The 3dσ level of LiH³⁺ at R = 4 bohr

An electron in ℝ³ has H = −½Δ − 3/r_A − 1/r_B in atomic units, with A and B fixed 4 apart. In ξ = (r_A+r_B)/4 and η = (r_B−r_A)/4, 3dσ has axial angular momentum m = 0, no node in ξ and 2 nodes in η. We enclose the 3dσ eigenvalue E.

Bounds are rounded outwards (lower ones down, upper ones up). Gaps and percentages come from the printed numbers, unless stated otherwise.

At R = 0 the level is the 3d state of charge 4, at −8/9. 1sσ, 2pσ and 3dσ never cross, so at large R they end at −9/2 (n = 1 on A), −9/8 (n = 2 on A) and −1/2 (n = 1 on B) (in a tie B's state is lower, as it feels the larger neighbour), 3dσ with parabolic numbers n₁ = 0, n₂ = 0.

With E = −(1/8)p², 2r_Ar_B(H−E) splits into
X = −∂(ξ²−1)∂ + p²(ξ²−1) − 16ξ on ξ > 1 and Y = −∂(1−η²)∂ + p²(1−η²) − 8η on |η| < 1.
Let α be X's lowest eigenvalue, and β Y's third. Both grow with p, and they cancel at the p of 3dσ. So any p and λ with α ≥ λ ≥ −β prove E ≥ −(1/8)p², and the reverse inequalities prove the reverse.

For a lower bound take p = 3.11 and λ = −11.6, and put ν = 16/2p = 800/311 and x = 6.22(ξ−1). Expand in Laguerre functions, f = e^(−x/2) Σ cₖLₖ(x). X is the diagonal 12.44(k+1/2) − ν(ν−1) − 16, plus D†D with D = x d/dx + x/2 − 489/311. D†D is a sum of squares that link neighbouring k. Dropping the squares that reach k ≥ 2 can only lower X + 11.6. It leaves a diagonal tail ≥ 22.6 and this form, exact in the proof and rounded here:
−2.225c₀² + 10.22c₁² + (1.572c₀ + c₁)².
Gaussian elimination, here and below on the exact form, gives the pivots 0.248 (c₀), 1.23 (c₁). Each negative one counts an eigenvalue under λ, and with no negative pivot, α ≥ −11.6.

On series Σ (2l+1)uₗPₗ(η) of Legendre polynomials, Y − 11.6 has the form Σ [(2l+1)(l²+l−19.6)uₗ² + 8(l+1)(uₗ−uₗ₊₁)² + 9.6721(l+1)(l+2)(uₗ−uₗ₊₂)²/(2l+3)]. Dropping the squares that reach l ≥ 6 leaves a tail ≥ 22.4 and this symmetric 6×6 band matrix:
l | diagonal | to l+1 | to l+2 | pivot
0 | −5.152 | −8 | −6.448 | −5.15
1 | −17.19 | −16 | −11.61 | −4.77
2 | −4.971 | −24 | −16.58 | 10.6
3 | 35.90 | −32 | −21.49 | 55.7
4 | 92.18 | −40 | – | 27.1
5 | 175.9 | – | – | 43.3
With 2 negative pivots, β ≥ 11.6 and E ≥ −(1/8)(3.11)² ≥ −1.210.

For an upper bound keep every square, but set the coefficients with k ≥ 2 or l ≥ 6 to zero, which can only raise α and β. At p = 3.06, λ = −11.7 and ν = 400/153, X + 11.7 gives
−2.401c₀² + 9.839c₁² + (1.614c₀ + c₁)² + (0.6144c₁)²,
which is about −0.81 at (c₀, c₁) = (6, −1), so α < −11.7. Y − 11.7 gives Σ [(2l+1)(l²+l−19.7)uₗ² + 8(l+1)(uₗ−uₗ₊₁)² + 9.3636(l+1)(l+2)(uₗ−uₗ₊₂)²/(2l+3)]:
l | diagonal | to l+1 | to l+2 | pivot
0 | −5.458 | −8 | −6.242 | −5.46
1 | −17.86 | −16 | −11.24 | −6.14
2 | −6.206 | −24 | −16.05 | 8.58
3 | 34.14 | −32 | −20.81 | 39.4
4 | 116.3 | −40 | – | 13.8
5 | 252.4 | – | – | −95.8
With 3 negative pivots, β < 11.7 and E < −1.170.

Keeping N Laguerre and L Legendre terms, and tuning p, gives these bounds on E. The spreads are the distances between the two bounds on α, and on β, at the true p.
N | L | α spread | β spread | lower | upper | gap/(−E) | time
0 | 0 | – | – | −10.1 | none | – | 5 ms
2 | 4 | 0.007 | 1 | −1.28 | −1.10 | 15% | 8 ms
2 | 6 | 0.007 | 0.2 | −1.200 | −1.176 | 2.0% | 7 ms
2 | 8 | 0.007 | 0.001 | −1.1799 | −1.1786 | 0.11% | 8 ms
3 | 10 | 7×10⁻⁶ | 3×10⁻⁶ | −1.1788396 | −1.1788381 | 0.00013% | 6 ms
4 | 12 | 6×10⁻⁸ | 3×10⁻⁹ | −1.1788383784 | −1.1788383699 | 7.2×10⁻⁷% | 8 ms
The first row, with no squares, solves 2p + 8/p − 64/p² = 18. With long cuts but one whole group of squares omitted, the bound is −2.71 without p²(1−η²) (130% too low), −2.11 without 8(1−η) (79% too low) and −1.44 without D†D (22% too low).

Uncertified, the eigenfunctions of X and Y for 3dσ have ⟨ξ⟩ = 1.215, ⟨ξ²⟩ = 1.521, ⟨η⟩ = −0.505 and ⟨η²⟩ = 0.615. So ⟨1/r_A⟩ = (1/2)(1.215 − 0.505)/(1.521 − 0.615) = 0.392, ⟨1/r_B⟩ = (1/2)(1.215 + 0.505)/(1.521 − 0.615) = 0.949. Their unrounded values give ⟨−½Δ⟩ = 0.946 and, by the virial theorem, dE/dR = 0.058.

Stretching LiH³⁺ in 3dσ, cuts that reach a gap of 0.01% before rounding give:
R | p | N | L | E
2 | 1.5 | 3 | 7 | [−1.0831, −1.0829]
4 | 3.1 | 3 | 9 | [−1.1789, −1.1788]
6 | 4.3 | 3 | 9 | [−1.0119, −1.0118]
10 | 6.3 | 3 | 9 | [−0.80250, −0.80244]
15 | 8.9 | 3 | 11 | [−0.70045, −0.70041]
30 | 16 | 3 | 15 | [−0.60006, −0.60002]
At R = 4 the level is below both its limits, so neither −8/9 nor −1/2 bounds it from below.
With the repulsion 3/R, the total at R = 6 is at least 0.011 below −1/2, so this state has a bond.